Effective mass along ∇x from the ground state's density, in a hexagonal lattice with space group P312

In the infinite continuum, H = −∇² + (∇²√ρ)/√ρ has ground state √ρ, where

ρ = 1 − 0.2 C₁ − 0.1 C₂
C₁ = sin x − sin y − sin(x − y)
C₂ = cos(2x − y + z) + cos(x − 2y − z) + cos(x + y − z)

The coordinates are the phases of the reciprocal basis vectors, in which ∇² = ∂x² + ∂x∂y + ∂y² + 0.25∂z². For small k along ∇x the lowest band is φ|k|². Bound φ = m/m*, which is also a mean-field condensate's superfluid fraction at this density.

Bounds and percentage ranges are rounded outwards (lower limits down, upper ones up). Percentages come from the printed numbers.

For periodic u, the state √ρ exp(iκ(x + u)) has energy κ²J, where J = ⟨ρ|∇(x + u)|²⟩ is a mean over the cell. The best u is exact to order κ², so φ = min J. Subdividing the cell proves 0.18 ≤ ρ ≤ 1.82, so φ ≥ 0.18. By Cauchy–Schwarz, any conserved current also gives a lower bound. A uniform one gives φ ≥ 1/⟨1/ρ⟩ ≥ 0.90. At fixed x, ρ averages to 1 − 0.2 sin x, so the best u(x) gives the harmonic mean of that, φ ≤ 0.980.

Any u has a residual r = ∇·ρ∇(x + u), and correcting it would lower J by exactly ⟨r (−∇·ρ∇)⁻¹ r⟩. Replacing ρ there by its extremes puts the minimum between J − R/0.18 and J − R/1.82, where R = ⟨r (−∇²)⁻¹ r⟩. These 21 waves are needed, with −∇²f = tf:

wave | t | mean square
f₁ = cos x | 1 | 1/2
f₂ = cos y + cos(x − y) | 1 | 1
f₃ = sin(2x − y + z) + sin(x + y − z) | 3.25 | 1
f₄ = sin x | 1 | 1/2
f₅ = sin y + sin(x − y) | 1 | 1
f₆ = cos x cos z | 1.25 | 1/4
f₇ = cos(y − z) + cos(x − y + z) | 1.25 | 1
f₈ = cos(y + z) + cos(x − y − z) | 1.25 | 1
f₉ = sin(2x − y) + sin(x + y) | 3 | 1
f₁₀ = sin 2x | 4 | 1/2
f₁₁ = sin(2x − y − 2z) + sin(x + y + 2z) | 4 | 1
f₁₂ = sin 2y + sin(2x − 2y) | 4 | 1
f₁₃ = cos 2x cos z | 4.25 | 1/4
f₁₄ = cos(2y − z) + cos(2x − 2y + z) | 4.25 | 1
f₁₅ = cos(2y + z) + cos(2x − 2y − z) | 4.25 | 1
f₁₆ = cos(3x − y + z) + cos(2x + y − z) | 7.25 | 1
f₁₇ = cos(3x − 2y + z) + cos(x + 2y − z) | 7.25 | 1
f₁₈ = cos(2x − 3y − z) + cos(x − 3y − z) | 7.25 | 1
f₁₉ = sin 3x | 9 | 1/2
f₂₀ = sin 3y + sin(3x − 3y) | 9 | 1
f₂₁ = sin(4x − 2y + 2z) + sin(2x + 2y − 2z) | 13 | 1

∇x·∇C₁ = f₁ − 0.5 f₂ and ∇x·∇C₂ = −1.5 f₃. So u = 0 has r = −0.2 f₁ + 0.1 f₂ + 0.15 f₃ and R = 0.2²×(1/2)/1 + 0.1²×1/1 + 0.15²×1/3.25 ≈ 0.03692, giving 0.794 ≤ φ ≤ 0.980, which gains nothing from below. Next vary u in f₁, f₂ and f₃.

−∇·(C₁∇f₁) = (1/4) f₅ − (3/4) f₉ + f₁₀
−∇·(C₂∇f₁) = −(1/4) f₇ + (1/2) f₁₅ + (5/4) f₁₆
−∇·(C₁∇f₂) = −(1/2) f₄ + (1/4) f₅ + (3/4) f₉ − f₁₂
−∇·(C₂∇f₂) = −(1/2) f₆ − (1/4) f₈ + f₁₃ + (1/2) f₁₄ + (5/4) f₁₇ + (5/4) f₁₈
−∇·(C₁∇f₃) = −(7/4) f₆ + (7/8) f₇ + (13/4) f₁₃ − (13/8) f₁₄ − (19/8) f₁₆ + (19/8) f₁₇
−∇·(C₂∇f₃) = f₁₁ + (9/2) f₁₉ + (9/4) f₂₀ + (13/4) f₂₁

With coefficients c₁, c₂ and c₃, J = 1 + 0.2 c₁ − 0.2 c₂ − 0.3 c₃ + 0.5 c₁² + c₂² + 3.25 c₃². Near its minimum, u = −0.2 f₁ + 0.1 f₂ + 0.05 f₃ has J ≈ 0.9631 and
r = −0.0125 f₃ − 0.01 f₄ − 0.005 f₅ − 0.0225 f₆ + 0.01375 f₇ − 0.0025 f₈ + 0.045 f₉ − 0.04 f₁₀ + 0.005 f₁₁ − 0.02 f₁₂ + 0.0425 f₁₃ − 0.01125 f₁₄ − 0.01 f₁₅ − 0.04875 f₁₆ + 0.03625 f₁₇ + 0.0125 f₁₈ + 0.0225 f₁₉ + 0.01125 f₂₀ + 0.01625 f₂₁.
Then R ≈ 0.00211 (its largest parts being 32% from f₉, 16% from f₁₆ and 9.5% from f₁₀), so 0.951 ≤ φ ≤ 0.962. The best u has the symmetry of ∇x·∇ρ, and all such waves up to a cutoff give:

symmetrized waves in u | J ≤ | φ ≥ | φ ≤ | width/(1 − φ) | time
34 with t ≤ 3.25 | 0.9621 | 0.9559 | 0.9615 | 14% | 2 ms
76 with t ≤ 6.25 | 0.9616 | 0.9578 | 0.9612 | 8.7% | 19 ms
171 with t ≤ 10.25 | 0.96082 | 0.96031 | 0.96077 | 1.2% | 13 ms
301 with t ≤ 15.25 | 0.96072 | 0.96058 | 0.96071 | 0.33% | 25 ms

So 1.04089 ≤ m*/m ≤ 1.04104. The table's percentages take 1 − φ as 0.03929. Second order in ρ − 1 gives 1 − 0.03692, which is provably too high, by 6.0% to 6.4% of 1 − φ. Along ∇z, φ lies in [0.9987, 0.9988], so that direction is lighter.

Changing the modulation gives:

ρ | second order | certified φ
1 − 0.1 C₁ − 0.05 C₂ | 0.9908 | [0.9906, 0.9907]
1 − 0.1 C₂ | 0.9931 | [0.9930, 0.9931]
1 − 0.2 C₁ | 0.9700 | [0.9688, 0.9689]